Three-index conditions on a few orbitals: singlet BeB⁺, (4e, 8o)

The bond length is set to 2.21 Å. H is the Coulomb Hamiltonian of 4 electrons in the 8 natural orbitals of a ¹A₁ CASSCF/cc-pVDZ solution, with 2 inner orbitals (2 a₁) kept full. This finite model is defined by its integrals in double precision, and its lower bounds say nothing about the continuum.

Orbitals (C2v labels; main atomic weights):
1 (a₁): σ; B 2s 64%, Be 2s 23%
2 (a₁): mixed σ; Be 2s 39%, B 2s 33%
3 (a₁): σ*; B 2p 50%, Be 2s 33%
4 (b₁), 5 (b₂): B 2pπ
6 (b₁), 7 (b₂): Be 2pπ
8 (a₁): σ*; Be 2p 60%, B 2p 12%, non-valence 24%

The determinant Φ with occupations |22000000⟩ lies at −38.8499 hartree. E is H's lowest singlet eigenvalue, in millihartree (mEh) from there, and −E will be called the correlation energy. On which orbitals must T1 and T2′ be imposed to mend the DQG lower bound?

Energy bounds are rounded outwards (lower ones down, upper ones up). The gaps and percentages that follow come from the printed numbers.

⟨H⟩ is linear in the one- and two-electron density matrices (the moments), so its minimum under conditions that every state obeys is a lower bound, here certified in interval arithmetic. The minimizing moments are called the optimum. With annihilators a, occupations n = a†a and their total N, ⟨B†B⟩ ≥ 0 for any linear combination B of monomials aa (D), a†a† (Q) or a†a (G). For aaa (T1) or a†aa (T2), the three-electron terms cancel in ⟨B†B + BB†⟩ ≥ 0. T2′ is ⟨B†B + CC†⟩ ≥ 0, where C is of type a†aa and B adds single annihilators to it. The moments are spin-invariant, and obey the sum rules ⟨X(N − 4)⟩ = ⟨XS_z⟩ = 0 for X = 1 or a†a.

Full CI (104 ¹A₁ functions) gives a state Ψ with the leading weights |22000000⟩ 0.827, |20200000⟩ 0.076, |20020000⟩ 0.0086, |20002000⟩ 0.0086, |11020000⟩ 0.0083, |11002000⟩ 0.0083 and occupations 1.901, 1.741, 0.180, 0.061, 0.061, 0.022, 0.022, 0.012. Ψ proves E ≤ −99.740 and is numerically exact, so a lower bound's gap to that is its own slack. DQG gives E ≥ −109.21 in 0.2 s, a gap of 9.47 mEh, or 9.5% of the correlation energy.

Restricted to k orbitals, T1 and T2′ are matrices with one row for each operator, or k(2k² − k + 1) spin-adapted rows. The DQG optimum, with (uncertified) occupations 1.878, 1.711, 0.193, 0.074, 0.074, 0.026, 0.026, 0.018, violates them by over 10⁻⁵ on 4 of the 28 pairs, 27 of the 56 triples and 58 of the 70 quadruples of orbitals. An eigenvalue is the least value of a condition's mean square over B with coefficients of norm 1. Each line below adds the conditions on one of the most violated sets to DQG, or on all sets of a size at once, as separate matrices.
orbitals | rows | lowest eigenvalue | E ≥ | DQG gap closed
{1,3} | 14 | −0.0021 | −109.17 | 0.4%
{3,4} | 14 | −0.0012 | −109.20 | 0.1%
{1,2,3} | 48 | −0.0053 | −108.90 | 3.3%
{1,3,8} | 48 | −0.0033 | −109.10 | 1.2%
{3,4,8} | 48 | −0.0031 | −109.19 | 0.2%
{1,2,3,8} | 116 | −0.012 | −106.77 | 26%
{1,2,3,4} | 116 | −0.0080 | −108.77 | 4.6%
{1,2,3,5} | 116 | −0.0080 | −108.77 | 4.6%
{1,2,3,6} | 116 | −0.0054 | −108.86 | 3.7%
all pairs | 392 | – | −109.11 | 1.1%
all triples | 2688 | – | −108.51 | 7.4%
all quadruples | 8120 | – | −106.27 | 31%

Now grow the best of those quadruples, 1 [σ], 2 [mixed σ] and 3, 8 [σ*], by adding each time the orbital that exposes the lowest eigenvalue. The DQG optimum violates T2′ on the set. Take B₁ = a†₂↓a₃↑a₂↑ and B₂ = a†₃↓a₃↑a₁↑ (braces are anticommutators).
rounded mean of | Ψ | DQG
{B₁†, B₁} = n₂↑(1−n₂↓)n₃↑ + (1−n₂↑)n₂↓(1−n₃↑) = n₂↓ − n₂↑n₂↓ + n₂↑n₃↑ − n₂↓n₃↑ | 0.0240 | 0.0259
{B₂†, B₂} = n₁↑n₃↑(1−n₃↓) + (1−n₁↑)(1−n₃↑)n₃↓ | 0.0005 | −0.0002
{B₁†, B₂} = −[n₃↑ + (1−n₃↑)]a†₂↑a†₃↓a₂↓a₁↑ = −a†₂↑a†₃↓a₂↓a₁↑ | −0.0003 | −0.0096
The last column's −0.0002 for B₂ is already impossible, and the cross term makes it worse. For B = B₁ + 2B₂, ⟨B†B + BB†⟩ = 0.0259 − 4×0.0002 − 4×0.0096 = −0.0133, against 0.0248 in Ψ. With 116 rows on {1,2,3,8} (0.3 s), E ≥ −106.77: 26% of the DQG gap is closed.

Adding orbital 4, 5, 6 or 7 would expose an eigenvalue of −0.0037, −0.0037, −0.0010 or −0.0010, so 4 [B 2pπ] is next. With 230 rows on {1,2,3,4,8} (0.3 s), E ≥ −106.52: 28% of the DQG gap is closed.

Adding orbital 5, 6 or 7 would expose an eigenvalue of −0.011, −0.0060 or −0.00092, so 5 [B 2pπ] is next. The previous optimum violates T2′ on the enlarged set. Take B₁ = a†₅↓a₅↑a₃↑, B₂ = a†₃↓a₃↑a₂↑, B₃ = a†₅↓a₅↑a₂↑ and B₄ = a†₅↓a₅↑a₁↑, with {B₂†, B₄} = 0.
rounded mean of | Ψ | optimum
{B₁†, B₁} = n₃↑n₅↑(1−n₅↓) + (1−n₃↑)(1−n₅↑)n₅↓ = n₅↓ + n₃↑n₅↑ − n₃↑n₅↓ − n₅↑n₅↓ | 0.00343 | 0.00734
{B₂†, B₂} = n₂↑n₃↑(1−n₃↓) + (1−n₂↑)(1−n₃↑)n₃↓ | 0.00542 | 0.00730
{B₃†, B₃} = n₂↑n₅↑(1−n₅↓) + (1−n₂↑)(1−n₅↑)n₅↓ | 0.00430 | 0.00423
{B₄†, B₄} = n₁↑n₅↑(1−n₅↓) + (1−n₁↑)(1−n₅↑)n₅↓ | 0.00213 | 0.00348
{B₁†, B₂} = −[n₃↑ + (1−n₃↑)]a†₃↓a†₅↑a₅↓a₂↑ = −a†₃↓a†₅↑a₅↓a₂↑ | −0.00003 | 0.00359
{B₁†, B₃} = [n₅↑(1−n₅↓) − (1−n₅↑)n₅↓]a†₃↑a₂↑ = (n₅↑ − n₅↓)a†₃↑a₂↑ | 0.00003 | −0.00359
{B₁†, B₄} = [n₅↑(1−n₅↓) − (1−n₅↑)n₅↓]a†₃↑a₁↑ = (n₅↑ − n₅↓)a†₃↑a₁↑ | −0.00002 | 0.00198
{B₂†, B₃} = [n₂↑ + (1−n₂↑)]a†₃↑a†₅↓a₅↑a₃↓ = a†₃↑a†₅↓a₅↑a₃↓ | −0.00001 | 0.00100
{B₃†, B₄} = [n₅↑(1−n₅↓) − (1−n₅↑)n₅↓]a†₂↑a₁↑ = (n₅↑ − n₅↓)a†₂↑a₁↑ | −0.00027 | 0.00089
For B = 3B₁ − 2B₂ + 3B₃ − 2B₄, the last column gives ⟨B†B + BB†⟩ = 9×0.00734 + 4×0.00730 + 9×0.00423 + 4×0.00348 − 12×0.00359 − 18×0.00359 − 12×0.00198 − 12×0.00100 − 12×0.00089 = −0.00689, against 0.10427 in Ψ. With 402 rows on {1,2,3,4,5,8} (0.5 s), E ≥ −105.28: 41% of the DQG gap is closed.

Adding orbital 6 or 7 would expose an eigenvalue of −0.0049 or −0.0049, so 6 [Be 2pπ] is next. The previous optimum violates T2′ on the enlarged set. Take B₁ = a†₂↓a₆↑a₁↑, B₂ = a†₄↓a₆↑a₄↑ and B₃ = a†₆↓a₆↑a₄↑.
rounded mean of | Ψ | optimum
{B₁†, B₁} = n₁↑(1−n₂↓)n₆↑ + (1−n₁↑)n₂↓(1−n₆↑) = n₂↓ − n₁↑n₂↓ + n₁↑n₆↑ − n₂↓n₆↑ | 0.02455 | 0.02788
{B₂†, B₂} = n₄↑(1−n₄↓)n₆↑ + (1−n₄↑)n₄↓(1−n₆↑) | 0.00045 | 0.00154
{B₃†, B₃} = n₄↑n₆↑(1−n₆↓) + (1−n₄↑)(1−n₆↑)n₆↓ | 0.00045 | 0.00031
{B₁†, B₂} = [n₆↑ + (1−n₆↑)]a†₁↑a†₄↓a₄↑a₂↓ = a†₁↑a†₄↓a₄↑a₂↓ | −0.00027 | 0.00043
{B₁†, B₃} = [n₆↑ + (1−n₆↑)]a†₁↑a†₆↓a₄↑a₂↓ = a†₁↑a†₆↓a₄↑a₂↓ | 0.00212 | 0.00330
{B₂†, B₃} = −[n₄↑n₆↑ − (1−n₄↑)(1−n₆↑)]a†₆↓a₄↓ = (1 − n₄↑ − n₆↑)a†₆↓a₄↓ | 0.00000 | 0.00083
For B = B₁ + 2B₂ − 6B₃, the last column gives ⟨B†B + BB†⟩ = 0.02788 + 4×0.00154 + 36×0.00031 + 4×0.00043 − 12×0.00330 − 24×0.00083 = −0.01260, against 0.01603 in Ψ. With 644 rows on {1,2,3,4,5,6,8} (1.1 s), E ≥ −103.66: 59% of the DQG gap is closed.

Orbital 7 [Be 2pπ] comes last. The previous optimum violates T2′ on the enlarged set. Take B₁ = a†₅↓a₇↑a₅↑ and B₂ = a†₇↓a₇↑a₅↑.
rounded mean of | Ψ | optimum
{B₁†, B₁} = n₅↑(1−n₅↓)n₇↑ + (1−n₅↑)n₅↓(1−n₇↑) = n₅↓ − n₅↑n₅↓ + n₅↑n₇↑ − n₅↓n₇↑ | 0.00045 | 0.00117
{B₂†, B₂} = n₅↑n₇↑(1−n₇↓) + (1−n₅↑)(1−n₇↑)n₇↓ | 0.00045 | 0.00023
{B₁†, B₂} = −[n₅↑n₇↑ − (1−n₅↑)(1−n₇↑)]a†₇↓a₅↓ = (1 − n₅↑ − n₇↑)a†₇↓a₅↓ | 0.00000 | 0.00094
In the last column the cross term's size exceeds the Cauchy–Schwarz limit √(0.00117×0.00023) = 0.00052. For B = B₁ − B₂, ⟨B†B + BB†⟩ = 0.00117 + 0.00023 − 2×0.00094 = −0.00048, against 0.00090 in Ψ. With 968 rows on {1,2,3,4,5,6,7,8} (2.1 s), E ≥ −100.074: 96% of the DQG gap is closed, and 0.334 mEh (0.33% of the correlation energy) is left.

Leaving one orbital out loses part of the full gain, from DQG to T1 and T2′ on all orbitals:
orbital | occupation in Ψ | E ≥ | share of the full gain lost
1 [σ] | 1.901 | −107.96 | 86%
2 [mixed σ] | 1.741 | −107.86 | 85%
3 [σ*] | 0.180 | −106.98 | 76%
4 [B 2pπ] | 0.061 | −104.67 | 50%
5 [B 2pπ] | 0.061 | −104.67 | 50%
6 [Be 2pπ] | 0.022 | −103.66 | 39%
7 [Be 2pπ] | 0.022 | −103.66 | 39%
8 [σ*] | 0.012 | −104.37 | 47%

So 7 of the 8 orbitals, with 67% of the rows, bring 61% of what all 8 gain.